Jaynes–Cummings–Hubbard model on the two-sublattice bcc lattice at filling 1

Each site of the infinite two-sublattice bcc lattice (A sites at the corners of cubes and B sites at their centres) holds any number of photons a, and one two-level atom with lowering operator σ, so that n = a†a + σ†σ counts excitations. An A site (1/2 of all) has 8 neighbours, and a B site has 8 neighbours.
H = −Σ_⟨ij⟩ K_ij + Σ u_i, with K_ij = a_i†a_j + h.c. and u = −60(a†σ + σ†a), to which B sites add 12n.
Bound e, the lowest energy per site at mean density ⟨n⟩ = 1.

Bounds and percentage ranges are rounded outwards (lower ends down, upper ends up). Gaps and other percentages come from the printed numbers.

Anderson's bound writes H as a sum of overlapping cluster Hamiltonians h, each at least its lowest level. A chemical potential handles the density: replacing u by v = u + 32n shifts e by 32. Each h conserves N = Σ n, so small N can be diagonalized (levels at or near the minimum are rounded down, to certified floors). For the tail of large N, h is bounded by a sum of one-site floors, since ±K_ij ≤ n_i + n_j, and a tangent to the lower polariton, −60√n, gives u ≥ −45 − 20n before the shift on B.
A bond, from A to B, has h = −K₁₂ + (1/8)v₁ + (1/8)v₂. For N = 0…5 the lowest levels are 0, −3.667, −5.8491, −5.74, −5.043, −3.995, and none is below −2.702 from there to N = 11. For whole n the floor is 0.5n − 5.625 ≥ 0.49n − 5.625 on A and 2n − 5.625 ≥ 0.49n − 5.625 on B, so h ≥ 0.49N − 11.25, which is at least −5.37 from N = 12 on. So e ≥ −32 + 4 × (−5.8491) ≥ −55.397.

Trial states bound e from above. The best Gutzwiller product of one-site states that was found has n = 1. On-site energy −54 and hopping 0 give e ≤ −54.000. Products of clusters of 2 sites, holding 1/8 of the bonds, give −54.023. Those of 4 sites, holding 1/4 of the bonds, give −54.047. A pair gas starts from n = 1 everywhere, each site in its lowest state, with energy −54. Exciting a bond to the normalized first-order correction to its two sites costs Δ = 27.916, with matrix element τ = 1.1471. Let ψ be the square root of a distribution that excites disjoint bonds with weight y² each, y = 0.04. As ψ ≥ 0 and no off-diagonal element of H is positive, other hops can be dropped, and a bond that is excited with probability w adds at most w(Δ − 2τ/y). The monomer–dimer recursion gives w ≥ 0.0015626. With 4 bonds per site that adds at most −0.1840, so e ≤ −54.184.

In the table, a cluster's bonds first have equal weights within a class, each with its share of its ends. Then each u, n and bond gets its own weight. The chemical potential is optimized for every entry. Sectors up to the listed N are certified one by one, on symmetric states, which hold the lowest level by Perron–Frobenius. An asterisk means that the tail's floor is reached, so a higher N could do better. Gaps from the reweighted bounds to −54.184 are relative to T = 0.358, the size of the retained hopping energy in the pair gas.
clusters | sites | N ≤ | states in the largest sector | e ≥ (equal) | e ≥ (reweighted) | gap | seconds
bonds | 2 | 18 | 72 | −55.397 | −55.397 | 339% | 0.1
pairs of adjacent bonds | 3, 3 | 39 | 3082 | −55.015 | −54.906* | 202% | 10
4-rings | 4, 4, 4 | 24 | 9837 | −54.813 | −54.813 | 176% | 7

For the 4-rings, leaving the weights of n, of u or of the bonds unoptimized gives −54.813, −54.813 or −54.813. With all weights free, also making equivalent sites agree on every P(n) up to n = 4 adds nothing visible. Thus −54.813 ≤ e ≤ −54.184, and the Gutzwiller bound is too high by 51% to 228% of T.

With the hopping scaled by s, using reweighted bonds:
s | e ≥ | Gutzwiller e ≤
1/4 | −54.094 | −54.000
1/2 | −54.370 | −54.000
3/4 | −54.811 | −54.000
5/4 | −56.105 | −54.146
3/2 | −56.917 | −54.635
2 | −58.781 | −56.187
As e is concave in s, the true hopping energy at s = 1 is at least (−58.781 + 54.184)/1 = −4.597 and at most (−54.184 + 54.094)/0.75 = −0.12.